Certified correlations of the spin-(½, ½, 5/2) Heisenberg double sawtooth chain

Each cell n ∈ ℤ has spins aₙ, bₙ and cₙ of lengths ½, ½ and 5/2 (ħ = 1), and

H = Σₙ [aₙ·bₙ + aₙ·cₙ + bₙ·aₙ₊₁ + cₙ·aₙ₊₁ + 0.25 aₙ·aₙ₊₁].

Bound the mean of O = cₙ·cₙ₊₁, averaged over n, in every ground state, and then other correlations.

Bounds, including those on probabilities, are rounded outwards (lower ones down, upper ones up). Widths and probabilities come from the printed bounds.

The spectrum of O runs from −8.75 to 6.25. A matrix-product state of bond dimension χ = 16 has energy at most U = −3.4277 per cell. A ground state of H is a trial state for H + tΣₙO, so if that operator's energy is at least L(t), then t⟨O⟩ ≥ L(t) − U.

For t = 0.25, that operator is the sum of the translates of

K = a₂·b₂ + a₂·c₂ + b₂·a₃ + c₁·a₂ + 0.25 a₂·a₃ + 0.25 c₁·c₂.

The lowest sectors of K begin at −3.7522 for total spin ½, −3.743 for 3/2 and −3.488 for 5/2. So ⟨O⟩ ≥ (−3.753 + 3.4277)/0.25 ≥ −1.302.

Averaged over translations, any state's density matrix on the consecutive sites c₁, a₂, b₂, c₂, a₃, b₃, c₃, a₄ (written c₁…a₄) has equal marginals on its first and last five spins. Minimizing the energy over all such matrices, at round values of t picked with hindsight from the optimization below, gives:

t | L(t) | ⟨O⟩
−0.2 | −4.6586 | ≤ 6.155
−0.1 | −4.0429 | ≤ 6.152
−0.05 | −3.7359 | ≤ 6.164
0.05 | −3.1241 | ≥ 6.072
0.1 | −2.8196 | ≥ 6.081
0.2 | −2.9848 | ≥ 2.214

With t optimized for each side, and shown rounded, the interval closes as follows. Each row rests on separate certificates, which are not printed. At infinite t, H drops out, which leaves a bound on O alone, such as an end of its spectrum. Widths are fractions of the operator's spectral range.

best cluster tried of each length, by L(0) | L(0) | best t (lower, upper) | ⟨O⟩ | width | time
c₁…a₃ | −3.652 | 0.088368, −∞ | 3.484 to 6.25 | 18% | 0.2 s
a₁…c₂ | −3.440 | 0.0809, −∞ | 6.042 to 6.25 | 1.4% | 0.4 s
c₁…c₃ | −3.4368 | 0.08213, −0.59 | 6.048 to 6.209 | 1.1% | 1 s
c₁…a₄ | −3.4296 | 0.094, −0.119 | 6.081 to 6.151 | 0.47% | 7 s

Without any U, c₁…a₄ allows −7.501 to 6.25; with U = −2.937 (χ = 1), 1.391 to 6.25; with U = −3.388 (χ = 2), 5.688 to 6.232.

The same method bounds other means. The last two columns, from the density matrix that gives L(0) and from the trial state, are uncertified.

operator | spectral range | proved on c₁…a₄ | width | at L(0) | trial state
aₙ·bₙ | 1 | −0.308 to −0.272 | 3.6% | −0.290 | −0.290
aₙ·cₙ | 3 | −1.483 to −1.419 | 2.1% | −1.452 | −1.451
aₙ·aₙ₊₁ | 1 | 0.212 to 0.228 | 1.6% | 0.220 | 0.216
bₙ·cₙ | 3 | 1.236 to 1.25 | 0.47% | 1.248 | 1.250
cₙ·bₙ₊₁ | 3 | 1.195 to 1.240 | 1.5% | 1.230 | 1.220
bₙ·bₙ₊₁ | 1 | 0.2406 to 0.25 | 0.94% | 0.2477 | 0.2441
cₙ·cₙ₊₁ | 15 | 6.081 to 6.151 | 0.47% | 6.118 | 6.101
aₙ·bₙ₊₁ | 1 | −0.289 to −0.167 | 12% | −0.241 | −0.210
cₙ·aₙ₊₂ | 3 | −1.117 to −1.006 | 3.7% | −1.072 | −1.051

These averages over n have consequences. The spins aₙ and bₙ are entangled for at least some n, as −0.272 < −0.25, the limit for separable states, and form a singlet with mean probability 52.2 to 55.8%. The spins aₙ and cₙ are entangled for at least some n, as −1.419 < −1.25. The term 0.25 aₙ·aₙ₊₁ has a positive mean energy, at least 0.053.